Weighted clusters for the transverse-field Ising antiferromagnet on a partly bond-decorated hexaboride net, J = (1, 1), h = 0.4

Spins 1/2 with Pauli matrices X, Y, Z sit on the infinite hexaboride net with an extra site on each bond of one kind. Its 3D cell has nine sites (A1 to A6, B1 to B3), and B1(1,0,0) is B1 shifted by (1,0,0) cells. Each cell's 18 bonds form two symmetry classes:
class 1, J₁ = 1: A1–A2, A1–A4, A1–A5, A1–A6, A2–A3, A2–A4, A2–A6, A3–A4, A3–A5, A3–A6, A4–A5, A5–A6 (original bonds, making octahedra)
class 2, J₂ = 1: A1–B1(1,0,0), A2–B3(0,0,−1), A3–B1, A4–B2, A5–B3, A6–B2(0,1,0) (making three-site paths)
H = Σ J ZᵢZⱼ − h Σ Xᵢ counts each bond once, with h = 0.4. Bound the ground-state energy per site, e.

Bounds are rounded outwards (lower ones down, upper ones up). Gaps and percentages come from the printed numbers.

Let z₁, z₂ be the means of ⟨ZZ⟩ over each class and x(A), x(B) those of ⟨X⟩ over each letter's sites. Then e = (4/3)z₁ + (2/3)z₂ − (4/15)x(A) − (2/15)x(B). A site's X term anticommutes with its half of its bonds, of norm 2.5 at an A site and 1 at a B site. Their squares add, so e ≥ −(2/3)√(0.4² + 2.5²) − (1/3)√(0.4² + 1²) ≥ −2.0469.

Any state bounds e from above. These repeat a unit along the given cell vectors, perhaps with commuting or disjoint gates on top, so that interval arithmetic can evaluate them on the infinite lattice.
optimized unit | repeated by | e ≤
nine unentangled spins | (1,0,0) (0,1,0) (0,0,1) | −1.1609
nine spins with 18 commuting gates exp(−iθSᶻSᶻ), one a bond, in local axes | (1,0,0) (0,1,0) (0,0,1) | −1.1630
one 16-site and one 11-site cluster | (1,1,−1) (1,0,1) (0,1,1) | −1.1625
one 16-site and one 11-site cluster joined by six 4-site gates | (1,1,−1) (1,0,1) (0,1,1) | −1.1642

For Anderson's cluster bound, spread one cell's total couplings, 12 for z₁, 6 for z₂, −2.4 for x(A) and −1.2 for x(B), over the matching terms in a cluster, to make an operator W. Averaged over its symmetry copies, ⟨W⟩ = 9e in the ground state, so e ≥ λ/9 for its lowest eigenvalue λ. The weights can be tuned, and other terms added with weights that cancel over equivalent places, since neither changes that average. These are six of 46 clusters tried with tuned weights, each the best trade-off of bound and simplicity in its size range, except V, picked as a weaker contrast:
I, A1 with four of its five neighbours: A1, B1(1,0,0), A2, A4, A6
II, A1 with its five neighbours and one further site: A1, B1(1,0,0), A3(1,0,0), A2, A4, A5, A6
III, a class-1 triangle with three of its six neighbours and three further sites: A1, A2, A6, B1(1,0,0), B2(0,1,0), B3(0,0,−1), A3(1,0,0), A4(0,1,0), A5(0,0,−1)
IV, a class-1 bond with its six neighbours and two further sites: A1, A2, A4, A6, A3, A5, B1(1,0,0), B3(0,0,−1), A3(1,0,0), A5(0,0,−1)
V, a class-1 square with its six neighbours: A1, A2, A3, A5, A4, A6, B1, B3, B1(1,0,0), B3(0,0,−1)
VI, a class-1 square with its six neighbours and four further sites: A1, A2, A3, A5, A4, A6, B2, B2(0,1,0), A4(0,1,0), A6(0,−1,0), B1, B3, B1(1,0,0), B3(0,0,−1)

The table has certified lower bounds on e, with the number of free weights in brackets. The gap is from a row's best bound to the best trial state's energy, relative to that energy's magnitude, 1.1642.
cluster | sites | bonds by class | equal weights | tuned weights | added pair terms | added three-site terms | gap | seconds
I | 5 | 5+1 | −1.4996 | −1.1954 (4) | −1.1934 (11) | −1.1914 (29) | 2.3% | 0.1
II | 7 | 8+2 | −1.3714 | −1.1777 (4) | −1.1763 (8) | −1.1742 (17) | 0.86% | 0.3
III | 9 | 3+6 | −1.1814 | −1.1745 (2) | −1.1745 (4) | −1.1745 (6) | 0.88% | 0.3
IV | 10 | 12+4 | −1.2150 | −1.1731 (8) | −1.1709 (33) | −1.1689 (177) | 0.40% | 16
V | 10 | 12+4 | −1.2266 | −1.1847 (2) | −1.1810 (10) | −1.1797 (48) | 1.3% | 2
VI | 14 | 12+8 | −1.1815 | −1.1722 (6) | −1.1684 (30) | not run | 0.36% | 25
On VI, tuned weights close 54% of the gap from −1.1815 and added pair terms 22%. The 7 sites of II beat the 10 of V by 0.0055.

Number the sites of IV from 1 to 10. Each row's terms share its weight evenly.
for | terms | equal weight | mean in a ground state of that W | tuned weight
z₁ | 1–2 | 1 | −0.965 | 2.891
z₁ | 1–3, 1–4, 2–3, 2–4 | 4 | −0.014 | 6.838
z₁ | 1–6, 2–5 | 2 | −0.839 | 1.21
z₁ | 3–5, 3–6, 4–5, 4–6 | 4 | −0.132 | 1.094
z₁ | 5–6 | 1 | −0.715 | −0.033
z₂ | 1–7, 2–8 | 3 | −0.970 | 4.603
z₂ | 7–9, 8–10 | 3 | −0.958 | 1.397
x(A) | 1, 2 | −0.6 | 0.120 | −2.066
x(A) | 3, 4 | −0.6 | 0.898 | −0.054
x(A) | 5, 6 | −0.6 | 0.365 | 0
x(A) | 9, 10 | −0.6 | 0.213 | −0.28
x(B) | 7, 8 | −1.2 | 0.207 | −1.2
Equal weights let z₁ be −0.965 on 1–2 but −0.014 on the equivalent 1–3. Tuning gives these two terms the weights 2.9 and 1.7, and both means become −0.330 in a mixture of the tuned W's lowest states. With these rounded weights, interval Cholesky factorization proves W ≥ −10.5581, so e ≥ −1.1732. The table's −1.1731 comes from a separate certificate, with the weights tuned to seven decimals.

That optimum still tells apart operators that the lattice makes equivalent. Added terms equalize the set below, the best of up to four tried, using one of the 25 further free weights.
added terms | mean beforehand | weight
Z₁Z₅, Z₂Z₆ | 0.690 | −0.07
Z₃Z₄ | 0.886 | 0.07
The twelve earlier weights are now 3.3, 7.26, 0.82, 0.67, −0.05, 4.54, 1.46, −2.07, 0, 0, −0.33, −1.2. With this rounding, W ≥ −10.5481, so e ≥ −1.1721, a gain of 0.0011. The table's −1.1709 comes from a separate certificate, with all 33 free weights tuned to seven decimals.

The best lower bound is the table's entry for VI with added pair terms, whose certificate isn't printed. So −1.1684 ≤ e ≤ −1.1642, which is 0.0033 to 0.0075 below the unentangled state's −1.1609. Diagonalizing 9 sites with periods (1,0,0) (0,1,0) (0,0,1) gives an uncertified −1.1733, which the lower bound rules out for the infinite lattice.
uncertified mean | optimum of cluster VI | best trial state | difference × coefficient in e
z₁ | −0.3297 | −0.3300 | −0.0004
z₂ | −0.9176 | −0.9267 | −0.0061
x(A) | 0.3031 | 0.2823 | 0.0055
x(B) | 0.2715 | 0.2344 | 0.0049
The last column adds up to 0.0039, which differs from cluster VI's gap of 0.0042 owing to rounding.

Retuning cluster IV, without added terms, at other values of h gives these bounds, beside its uncertified means:
h | e ≥ | z₁ | z₂ | x(A) | x(B)
0 | −1.1112 | −0.33 | −1.00 | 0.00 | 0.00
0.2 | −1.1259 | −0.33 | −0.98 | 0.17 | 0.12
0.6 | −1.2498 | −0.32 | −0.83 | 0.46 | 0.42
0.8 | −1.3489 | −0.32 | −0.74 | 0.55 | 0.53
1.2 | −1.5975 | −0.28 | −0.59 | 0.69 | 0.71
Used as a trial state at another h, the original ground state has energy e + (−(2/3)x(A) − (1/3)x(B))(h − 0.4), which can't be below that row's bound. Since e ≤ −1.1642, h = 0.6 gives (2/3)x(A) + (1/3)x(B) ≤ (−1.2498 + 1.1642)/(−0.2) ≤ 0.428 and h = 0.2 gives (2/3)x(A) + (1/3)x(B) ≥ (−1.1259 + 1.1642)/0.2 ≥ 0.191.